Order of two Bloch levels at k = (1/2, 0, 1/2) in a body-centred orthorhombic lattice with space group Imma

A particle in the infinite continuum has H = −∇² + V, with

V = −0.4 C₁ − 0.4 C₂ − 0.2 C₃
C₁ = cos x cos z
C₂ = sin y sin z
C₃ = cos 2x sin y sin z

The coordinates are the phases bᵢ·r of the conventional cell's reciprocal basis, so ∇² = ∂x² + 1.5∂y² + 2∂z², with energies in units of ħ²b₁²/2m. Reciprocal vectors G = (h, j, l) have integer entries with h + j + l even, and |G|² = h² + 1.5j² + 2l².

At Bloch vector k = (1/2, 0, 1/2), sector A is even under (x, y, z) → (x, −y + π, z), and odd under (−x, −y, −z). Sector B is even under (x, −y + π, z) and (−x, −y, −z). Bound their lowest levels, E_A and E_B, and Δ = E_B − E_A.

Bounds are rounded outwards (lower ones down, upper ones up). Percentages and bounds on Δ come from the printed numbers.

Term by term V ≥ −(0.4×1 + 0.4×1 + 0.2×1) = −1, and subdividing the cell proves V ≥ v = −0.722.

Sector A has symmetrized waves of kinetic energy 0.75, 2.25, 2.75, …, of which 18 are needed.

function | kinetic energy t | mean square
f₁ = sin(x/2 + z/2) | 0.75 | 1/2
f₂ = cos(x/2 − z/2) sin y | 2.25 | 1/4
f₃ = sin(3x/2 − z/2) | 2.75 | 1/2
f₄ = cos(3x/2 + z/2) sin y | 4.25 | 1/4
f₅ = sin(x/2 − 3z/2) | 4.75 | 1/2
f₆ = cos(x/2 + 3z/2) sin y | 6.25 | 1/4
f₇ = sin(5x/2 + z/2) | 6.75 | 1/2
f₈ = sin(3x/2 + 3z/2) | 6.75 | 1/2
f₉ = sin(x/2 + z/2) cos 2y | 6.75 | 1/4
f₁₀ = cos(5x/2 − z/2) sin y | 8.25 | 1/4
f₁₁ = cos(3x/2 − 3z/2) sin y | 8.25 | 1/4
f₁₂ = sin(3x/2 − z/2) cos 2y | 8.75 | 1/4
f₁₃ = sin(5x/2 − 3z/2) | 10.75 | 1/2
f₁₄ = sin(x/2 − 3z/2) cos 2y | 10.75 | 1/4
f₁₅ = cos(5x/2 + 3z/2) sin y | 12.25 | 1/4
f₁₆ = sin(5x/2 + z/2) cos 2y | 12.75 | 1/4
f₁₇ = sin(3x/2 + 3z/2) cos 2y | 12.75 | 1/4
f₁₈ = sin(5x/2 − 3z/2) cos 2y | 16.75 | 1/4

C₁f₁ = −(1/4) f₁ + (1/4) f₃ − (1/4) f₅ + (1/4) f₈
C₂f₁ = (1/2) f₂ − (1/2) f₆
C₃f₁ = (1/4) f₄ + (1/4) f₁₀ − (1/4) f₁₁ − (1/4) f₁₅
Vf₁ = 0.1 f₁ − 0.2 f₂ − 0.1 f₃ − 0.05 f₄ + 0.1 f₅ + 0.2 f₆ − 0.1 f₈ − 0.05 f₁₀ + 0.05 f₁₁ + 0.05 f₁₅
C₁f₂ = (1/4) f₂ + (1/4) f₄ + (1/4) f₆ + (1/4) f₁₁
C₂f₂ = (1/4) f₁ − (1/4) f₅ − (1/4) f₉ + (1/4) f₁₄
C₃f₂ = −(1/8) f₃ + (1/8) f₇ + (1/8) f₈ + (1/8) f₁₂ − (1/8) f₁₃ − (1/8) f₁₆ − (1/8) f₁₇ + (1/8) f₁₈
Vf₂ = −0.1 f₁ − 0.1 f₂ + 0.025 f₃ − 0.1 f₄ + 0.1 f₅ − 0.1 f₆ − 0.025 f₇ − 0.025 f₈ + 0.1 f₉ − 0.1 f₁₁ − 0.025 f₁₂ + 0.025 f₁₃ − 0.1 f₁₄ + 0.025 f₁₆ + 0.025 f₁₇ − 0.025 f₁₈

So f₁ has energy θ = 0.75 + 0.1 = 0.85, and squared couplings (after normalization) w₂ = 0.2²/2 = 0.02, w₃ = 0.1² = 0.01, w₄ = 0.05²/2 = 0.00125, w₅ = 0.1² = 0.01, w₆ = 0.2²/2 = 0.02, w₈ = 0.1² = 0.01, w₁₀ = 0.05²/2 = 0.00125, w₁₁ = 0.05²/2 = 0.00125 and w₁₅ = 0.05²/2 = 0.00125. Orthogonal to f₁ and f₂, H ≥ t + v ≥ 2.75 − 0.722 = 2.028. So E = 0.8163 is a lower bound if the Schur complement of H − E on f₁ and f₂ is nonnegative. Each other function lowers that by at most the product of its couplings over t + v − E, which leaves 1/2 × [[a, b], [b, c]], with
a = 0.0337 − 0.01/1.2117 − 0.00125/2.7117 − 0.01/3.2117 − 0.02/4.7117 − 0.01/5.2117 − 0.0025/6.7117 − 0.00125/10.7117 ≥ 0.01521
c = 0.66685 − 0.000625/1.2117 − 0.005/2.7117 − 0.01/3.2117 − 0.005/4.7117 − 0.00625/5.2117 − 0.005/6.7117 − 0.0003125/7.2117 − 0.005625/9.2117 − 0.000625/11.2117 − 0.0003125/15.2117 ≥ 0.65764
|b| = |−0.1 + 0.0025/1.2117 − 0.0025/2.7117 − 0.01/3.2117 + 0.01/4.7117 − 0.0025/5.2117 + 0.0025/6.7117| ≤ 0.09996
As a > 0 and ac ≥ b², E_A ≥ 0.8163. From above, f₁ + u f₂ has energy (0.85 − 0.2 u + 1.075 u²)/(1 + 0.5 u²), and u = 0.15 gives E_A ≤ 0.8348.

Sector B starts at t = 0.75, 2.25, 2.75, …, of which 18 are needed.

function | t | mean square
g₁ = cos(x/2 + z/2) | 0.75 | 1/2
g₂ = sin(x/2 − z/2) sin y | 2.25 | 1/4
g₃ = cos(3x/2 − z/2) | 2.75 | 1/2
g₄ = sin(3x/2 + z/2) sin y | 4.25 | 1/4
g₅ = cos(x/2 − 3z/2) | 4.75 | 1/2
g₆ = sin(x/2 + 3z/2) sin y | 6.25 | 1/4
g₇ = cos(5x/2 + z/2) | 6.75 | 1/2
g₈ = cos(3x/2 + 3z/2) | 6.75 | 1/2
g₉ = cos(x/2 + z/2) cos 2y | 6.75 | 1/4
g₁₀ = sin(5x/2 − z/2) sin y | 8.25 | 1/4
g₁₁ = sin(3x/2 − 3z/2) sin y | 8.25 | 1/4
g₁₂ = cos(3x/2 − z/2) cos 2y | 8.75 | 1/4
g₁₃ = cos(5x/2 − 3z/2) | 10.75 | 1/2
g₁₄ = cos(x/2 − 3z/2) cos 2y | 10.75 | 1/4
g₁₅ = sin(5x/2 + 3z/2) sin y | 12.25 | 1/4
g₁₆ = cos(5x/2 + z/2) cos 2y | 12.75 | 1/4
g₁₇ = cos(3x/2 + 3z/2) cos 2y | 12.75 | 1/4
g₁₈ = cos(5x/2 − 3z/2) cos 2y | 16.75 | 1/4

C₁g₁ = (1/4) g₁ + (1/4) g₃ + (1/4) g₅ + (1/4) g₈
C₂g₁ = −(1/2) g₂ + (1/2) g₆
C₃g₁ = (1/4) g₄ − (1/4) g₁₀ − (1/4) g₁₁ + (1/4) g₁₅
Vg₁ = −0.1 g₁ + 0.2 g₂ − 0.1 g₃ − 0.05 g₄ − 0.1 g₅ − 0.2 g₆ − 0.1 g₈ + 0.05 g₁₀ + 0.05 g₁₁ − 0.05 g₁₅
C₁g₂ = −(1/4) g₂ + (1/4) g₄ − (1/4) g₆ + (1/4) g₁₁
C₂g₂ = −(1/4) g₁ + (1/4) g₅ + (1/4) g₉ − (1/4) g₁₄
C₃g₂ = −(1/8) g₃ − (1/8) g₇ + (1/8) g₈ + (1/8) g₁₂ + (1/8) g₁₃ + (1/8) g₁₆ − (1/8) g₁₇ − (1/8) g₁₈
Vg₂ = 0.1 g₁ + 0.1 g₂ + 0.025 g₃ − 0.1 g₄ − 0.1 g₅ + 0.1 g₆ + 0.025 g₇ − 0.025 g₈ − 0.1 g₉ − 0.1 g₁₁ − 0.025 g₁₂ − 0.025 g₁₃ + 0.1 g₁₄ − 0.025 g₁₆ + 0.025 g₁₇ + 0.025 g₁₈

Here θ = 0.75 − 0.1 = 0.65, and w₂ = 0.2²/2 = 0.02, w₃ = 0.1² = 0.01, w₄ = 0.05²/2 = 0.00125, w₅ = 0.1² = 0.01, w₆ = 0.2²/2 = 0.02, w₈ = 0.1² = 0.01, w₁₀ = 0.05²/2 = 0.00125, w₁₁ = 0.05²/2 = 0.00125 and w₁₅ = 0.05²/2 = 0.00125. Keeping g₁ and g₂, with E = 0.6214 below 2.75 − 0.722:
a = 0.0286 − 0.01/1.4066 − 0.00125/2.9066 − 0.01/3.4066 − 0.02/4.9066 − 0.01/5.4066 − 0.0025/6.9066 − 0.00125/10.9066 ≥ 0.01172
c = 0.8643 − 0.000625/1.4066 − 0.005/2.9066 − 0.01/3.4066 − 0.005/4.9066 − 0.00625/5.4066 − 0.005/6.9066 − 0.0003125/7.4066 − 0.005625/9.4066 − 0.000625/11.4066 − 0.0003125/15.4066 ≥ 0.85558
|b| = |0.1 + 0.0025/1.4066 − 0.0025/2.9066 − 0.01/3.4066 + 0.01/4.9066 − 0.0025/5.4066 + 0.0025/6.9066| ≤ 0.09992
As a > 0 and ac ≥ b², E_B ≥ 0.6214. From above, g₁ + u g₂ has energy (0.65 + 0.2 u + 1.175 u²)/(1 + 0.5 u²), and u = −0.12 gives E_B ≤ 0.6384.

So far −0.2134 ≤ Δ ≤ −0.1779, which already puts B lower. Now let P project on a sector's n functions of least kinetic energy, listed above or not. Ritz's upper bound ignores the rest. Schur's lower bound keeps the couplings to them, but lowers V to −0.722 among them. Aronszajn's lowers W = V + 0.722 ≥ 0 to WP(PWP)⁻¹PW, and also bounds the second level, which Temple's inequality needs.

sector | n | Ritz (upper) | Schur | Aronszajn | Temple | (upper − best lower)/splitting | time
A | 1 | 0.850 | 0.804 | 0.806 | 0.746 | 22% | 4 ms
A | 3 | 0.831 | 0.819 | 0.820 | 0.796 | 5.6% | 6 ms
A | 9 | 0.82164 | 0.82124 | 0.82124 | 0.81922 | 0.20% | 5 ms
A | 22 | 0.8212833 | 0.8212789 | 0.8212789 | 0.8212327 | 0.0022% | 6 ms
A | 50 | 0.82127914 | 0.82127912 | 0.82127912 | 0.82127904 | 1.0×10⁻⁵% | 13 ms
B | 1 | 0.650 | 0.611 | 0.613 | 0.569 | 19% | 5 ms
B | 3 | 0.6334 | 0.6233 | 0.6236 | 0.6056 | 5.0% | 5 ms
B | 9 | 0.62534 | 0.62466 | 0.62467 | 0.62229 | 0.34% | 5 ms
B | 22 | 0.6247205 | 0.6247165 | 0.6247165 | 0.6246838 | 0.0020% | 6 ms

Hence −0.19656264 ≤ Δ ≤ −0.19655862, and B is lower. Among all the levels at this k (uncertified), E_A is band 2 and E_B is band 1.

First-order perturbation theory gives Δ = −0.2. Second order gives 0.85 − 0.02/1.5 − 0.01/2 − 0.00125/3.5 − 0.01/4 − 0.02/5.5 − 0.01/6 − 0.0025/7.5 − 0.00125/11.5 ≈ 0.82306 for A, which is provably too high, by about 0.91% of |Δ|. For B it gives 0.65 − 0.02/1.5 − 0.01/2 − 0.00125/3.5 − 0.01/4 − 0.02/5.5 − 0.01/6 − 0.0025/7.5 − 0.00125/11.5 ≈ 0.62306, which is provably too low, by about 0.84% of |Δ|.

Against E_A ≈ 0.8212791, at n = 9 the Ritz value, 0.8216389, is 0.0003598 too high and the Schur bound, 0.8212449, is 0.0000342 too low. The omitted part of the state has mean kinetic energy 9.3 and mean potential 0.004 (uncertified), where the bound assumes −0.722. Giving every omitted function the least of their kinetic energies, 8.25, makes the Schur bound 0.8211642, which multiplies its error by 3.4. Using the floor −1 instead makes the Schur bound 0.8212300, which multiplies its error by 1.4.